He⁺ in a spherical cavity with a Robin wall: Temple and Lehmann bounds

In atomic units, H = −½∇² − 2/r acts in the 3D continuum region r < 1.5, with ∂ψ/∂r = −½ψ at r = 1.5. Enclose E, the lowest level with ℓ = 0. Levels are counted within that sector.

Bounds, including intermediate ones, are rounded outwards (lower ones down, upper ones up). Gaps and percentages come from the printed numbers.

If E < ρ ≤ E₂, the second level, then (H − E)(H − ρ) ≥ 0. That gives Temple's E ≥ ⟨H⟩ − variance/(ρ − ⟨H⟩) whenever ⟨H⟩ < ρ. A polynomial with one node whose local energy Hψ/ψ is proved to exceed 0.85 shows that E₂ does too. Rounding down, take ρ = 0.8.

Put r = 1.5x and write the radial function as f(x). On 0 < x < 1,
  Hf = [−2x f″ − 4f′ − 12f]/(9x).
The measure is x² dx, and f needs f′(1) = −(3/4)f(1). The first three basis functions are
  f₁ = 7 − 3x,  Hf₁ = −8/x + 4
  f₂ = 11x − 7x²,  Hf₂ = −(44/9)/x − 16/3 + (28/3)x
  f₃ = 15x² − 11x³,  Hf₃ = −20 + (28/3)x + (44/3)x²
i, j | ⟨fᵢ, fⱼ⟩ | ⟨fᵢ, Hfⱼ⟩ | ⟨Hfᵢ, Hfⱼ⟩
1, 1 | 229/30 | −41/3 | 112/3
1, 2 | 127/20 | −149/15 | 28
2, 2 | 83/15 | −187/27 | 2912/135
1, 3 | 113/21 | −116/15 | 908/45
2, 3 | 271/56 | −77/15 | 1360/81
3, 3 | 1093/252 | −143/42 | 15544/945

Alone, f₁ has ⟨H⟩ = −410/229 ≈ −1.790 and variance 1.685. Subtracting 1.685/2.59 ≈ 0.651 gives E ≥ −2.441.
The 2×2 secular equation 8865ε² + 10816ε − 18592 = 0 has roots −2.1814 and 0.96139 (rounded up), so E ≤ −2.1814. Lehmann's vector, which maximizes the Temple bound, is near
  f = f₂ = 11x − 7x²,
  Hf = −(44/9)/x − 16/3 + (28/3)x,
with ⟨H⟩ = −935/747 ≈ −1.25 and variance 2.332. Subtracting 2.332/2.05 ≈ 1.14 gives E ≥ −2.39.
The 3×3 secular equation 24525ε³ − 194390ε² − 364000ε + 440832 = 0 has roots −2.2458, 0.85942 and 9.3127 (rounded up), so E ≤ −2.2458. Lehmann's vector is near
  f = 6f₁ − 8f₂ + 3f₃ = 42 − 106x + 101x² − 33x³,
  Hf = −(80/9)/x + 20/3 − (140/3)x + 44x²,
with ⟨H⟩ = −167462/74835 ≈ −2.237750 and variance 0.29695. Subtracting 0.29695/3.0378 ≈ 0.097752 gives E ≥ −2.3356.

More polynomials close the gap, which is given relative to Δ = E₂ − E ≈ 3.11:
functions | Ritz upper | Temple with Ritz's vector | Lehmann lower | gap/Δ | seconds
1 | −1.79 | −2.45 | −2.45 | 0.21 | 0.001
2 | −2.18 | −2.65 | −2.39 | 0.068 | 0.002
3 | −2.245 | −2.345 | −2.336 | 0.029 | 0.003
4 | −2.2516 | −2.2587 | −2.2565 | 0.0016 | 0.004
6 | −2.2518449 | −2.2518528 | −2.2518492 | 1.4e-6 | 0.006
8 | −2.25184508660 | −2.25184508855 | −2.25184508749 | 2.9e-10 | 0.01

At ρ = 0.8, raising the lower bound from −2.336 to −2.25184508749 closes 92% of the 3-function gap.

Local-energy bounds on the same level as the outer wall moves:
outer wall's r | lower | upper
1.05 | −2.7561 | −2.7560
1.35 | −2.3681 | −2.3680
1.5 | −2.2519 | −2.2518
1.95 | −2.0724 | −2.0723
Enlarging the cavity from 1.05 to 1.35 raises the level, which couldn't happen with ψ = 0 on that wall.